Intermediate Hamiltonians for a cored Dehnen halo

In the continuum in three dimensions, H = −½∇² + V(r) (ħ = 1, unit mass), with V(r) = −3(1 + 2r)/(1 + r)². Bound the lowest level E with ℓ = 2 and with ℓ = 3, by splitting off a solvable Coulomb Hamiltonian H₀ and projecting the rest on N functions. Errors, in brackets, are relative to the binding energy.

Bounds are rounded outwards (lower ones down, upper ones up), and the Sturmians' κ and Z in the safe direction. Errors come from the printed numbers.

Write H = H₀ + W with W > 0. By Cauchy–Schwarz, W ≥ Σ|i⟩(B⁻¹)ᵢⱼ⟨j| for any N functions, where Bᵢⱼ = ⟨i|1/W|j⟩. Bazley takes H₀'s lowest eigenstates, so the levels are bounded below by those of an N×N matrix, but capped at the first level of H₀ that is left out. Ritz's upper bound uses ⟨i|W|j⟩ in place of B⁻¹. Integrals and eigenvalues are enclosed in interval arithmetic, and errors are measured from the middle of a validated node count's interval. The tables give that matrix's lowest eigenvalue, the cap, and the resulting bounds.

For ℓ = 2, −0.778899442 < E < −0.778899441, and the next level is between −0.531031 and −0.531030. The base potential −6/r leaves W = 3(2 + 3r)/(r(1 + r)²). H₀'s levels begin −2, −9/8 and −0.72, and its first two reduced radial functions are r³e^(−2r) and (1 − r/2)r³e^(−3r/2). In the first, ⟨1/W⟩ ≈ 0.656830, whose inverse 1.52246 replaces ⟨W⟩ ≈ 2.16164. For N = 2, with normalized functions, B ≈ [[0.656830, −0.370627], [−0.370627, 2.08412]] and B⁻¹ ≈ [[1.69228, 0.300944], [0.300944, 0.533337]].
N | matrix's lowest | cap | lower | Ritz | lower, next level
1 | −0.4775 | −9/8 | −1.125 (44%) | 0.162 (121%) | −1.125 (112%)
2 | −0.78244 | −0.72 | −0.7825 (0.46%) | −0.763 (2.0%) | −0.720 (36%)
3 | −0.779787 | −0.5 | −0.77979 (0.11%) | −0.77825 (0.083%) | −0.5365 (1.0%)
4 | −0.779377 | −18/49 | −0.77938 (0.062%) | −0.77867 (0.029%) | −0.5328 (0.33%)
6 | −0.779169 | −2/9 | −0.77917 (0.035%) | −0.778800 (0.013%) | −0.53178 (0.14%)
The cap sets the lower bound on E at N = 1.

The deeper base −11/r, tuned for N = 6, has the levels −121/18, −121/32 and −2.42. In its lowest state, ⟨1/W⟩ ≈ 0.11023824, whose inverse 9.07126 replaces ⟨W⟩ ≈ 11.1380. For N = 2, with normalized functions, B ≈ [[0.1102382, −0.04287344], [−0.04287344, 0.2517133]] and B⁻¹ ≈ [[9.71480, 1.65469], [1.65469, 4.25461]].
N | matrix's lowest | cap | lower | Ritz | lower, next level
1 | 2.349 | −121/32 | −3.79 (387%) | 4.42 (667%) | −3.79 (614%)
2 | −0.3466 | −2.42 | −2.42 (211%) | −0.123 (84%) | −2.42 (356%)
3 | −0.7343 | −121/72 | −1.681 (116%) | −0.705 (9.5%) | −1.69 (218%)
4 | −0.77776 | −121/98 | −1.235 (59%) | −0.7763 (0.33%) | −1.235 (133%)
6 | −0.778900372 | −121/162 | −0.77890038 (0.00012%) | −0.77889853 (0.00012%) | −0.747 (41%)
The cap sets the lower bound on E at N = 1, 2, 3 and 4.

Bound Coulomb states are not complete, but the Sturmians Sₙ, which are r³ e^(−κr) times Laguerre polynomials orthonormal in the weight 1/r, are. With a base −Z/r, they make H₀ + ½κ² diagonal, with entries κ(n + 3) − Z for n = 0, 1, …. Projecting W on Sₙ/r then proves E ≥ −½κ² if that diagonal plus B⁻¹ is positive, and no omitted entry is negative. Any Z ≥ 6 keeps W positive, and Z is taken about as large as the omitted entries allow. The Ritz column uses its own κ, at which −½κ² is its result. For N = 1, κ = 1.5 and Z = 6 give the entries −1.5 and 0, and B⁻¹ ≈ 2.66352 lifts the first to 1.2. For N = 2, κ = 1.2481205 and Z = 6.24 give the entries −2.4956385, −1.247518 and 0.0006025. Then B ≈ [[0.379212058, −0.0873417000], [−0.0873417000, 0.446558737]], and the sum [[0.26580811, 0.54010687], [0.54010687, 1.0974677]] has determinant 3.8×10⁻⁷.
N | κ | Z | lower | Sturmian Ritz | time
1 | 1.5 | 6 | −1.125 (44%) | −0.697 (11%) | 90 ms
2 | 1.2481205 | 6.24 | −0.7789024 (0.00038%) | −0.7761 (0.36%) | 0.3 s
From below, these Sturmians don't beat the best result with six bound states.

For ℓ = 3, −0.577144239 < E < −0.577144238, and the next level is between −0.414218 and −0.414217. With the base −6/r, H₀'s levels begin −9/8, −0.72 and −0.5, and its first two reduced radial functions are r⁴e^(−3r/2) and (1 − 3r/10)r⁴e^(−6r/5). In the first, ⟨1/W⟩ ≈ 1.565483, whose inverse 0.638780 replaces ⟨W⟩ ≈ 0.880378. For N = 2, with normalized functions, B ≈ [[1.565483, −0.8609825], [−0.8609825, 4.260716]] and B⁻¹ ≈ [[0.718649, 0.145221], [0.145221, 0.264048]].
N | matrix's lowest | cap | lower | Ritz | lower, next level
1 | −0.4862 | −0.72 | −0.720 (25%) | −0.244 (58%) | −0.720 (74%)
2 | −0.57847 | −0.5 | −0.5785 (0.23%) | −0.5747 (0.42%) | −0.500 (21%)
3 | −0.577363 | −18/49 | −0.57737 (0.039%) | −0.57703 (0.020%) | −0.4167 (0.60%)
4 | −0.57723702 | −9/32 | −0.577238 (0.016%) | −0.577107 (0.0065%) | −0.41476 (0.13%)
6 | −0.5771893 | −0.18 | −0.577190 (0.0079%) | −0.577119 (0.0044%) | −0.41438 (0.039%)
The cap sets the lower bound on E at N = 1.

The deeper base −10/r, tuned for N = 6, has the levels −25/8, −2 and −25/18. In its lowest state, ⟨1/W⟩ ≈ 0.267951, whose inverse 3.73203 replaces ⟨W⟩ ≈ 4.44664. For N = 2, with normalized functions, B ≈ [[0.267951, −0.0995983], [−0.0995983, 0.535609]] and B⁻¹ ≈ [[4.00914, 0.745512], [0.745512, 2.00566]].
N | matrix's lowest | cap | lower | Ritz | lower, next level
1 | 0.607 | −2 | −2.00 (247%) | 1.33 (330%) | −2.00 (383%)
2 | −0.4204 | −25/18 | −1.389 (141%) | −0.331 (43%) | −1.389 (235%)
3 | −0.5653 | −50/49 | −1.021 (77%) | −0.555 (3.8%) | −1.021 (146%)
4 | −0.577039 | −25/32 | −0.782 (35%) | −0.57684 (0.053%) | −0.782 (89%)
6 | −0.577144400 | −0.5 | −0.57714440 (0.000028%) | −0.57714404 (0.000034%) | −0.500 (21%)
The cap sets the lower bound on E at N = 1, 2, 3 and 4.

With Sturmians, the entries are κ(n + 4) − Z. For N = 1, κ = 1.2 and Z = 6 give the entries −1.2 and 0, and B⁻¹ ≈ 1.91613 lifts the first to 0.72. For N = 2, κ = 1.0743821 and Z = 6.44 give the entries −2.1424716, −1.0680895 and 0.0062926. Then B ≈ [[0.447799548, −0.0906737870], [−0.0906737870, 0.502410953]], and the sum [[0.17537474, 0.41831872], [0.41831872, 0.99781001]] has determinant 1.2×10⁻⁷.
N | κ | Z | lower | Sturmian Ritz | time
1 | 1.2 | 6 | −0.720 (25%) | −0.538 (6.8%) | 60 ms
2 | 1.0743821 | 6.44 | −0.5771485 (0.00074%) | −0.57646 (0.12%) | 0.2 s
From below, these Sturmians don't beat the best result with six bound states.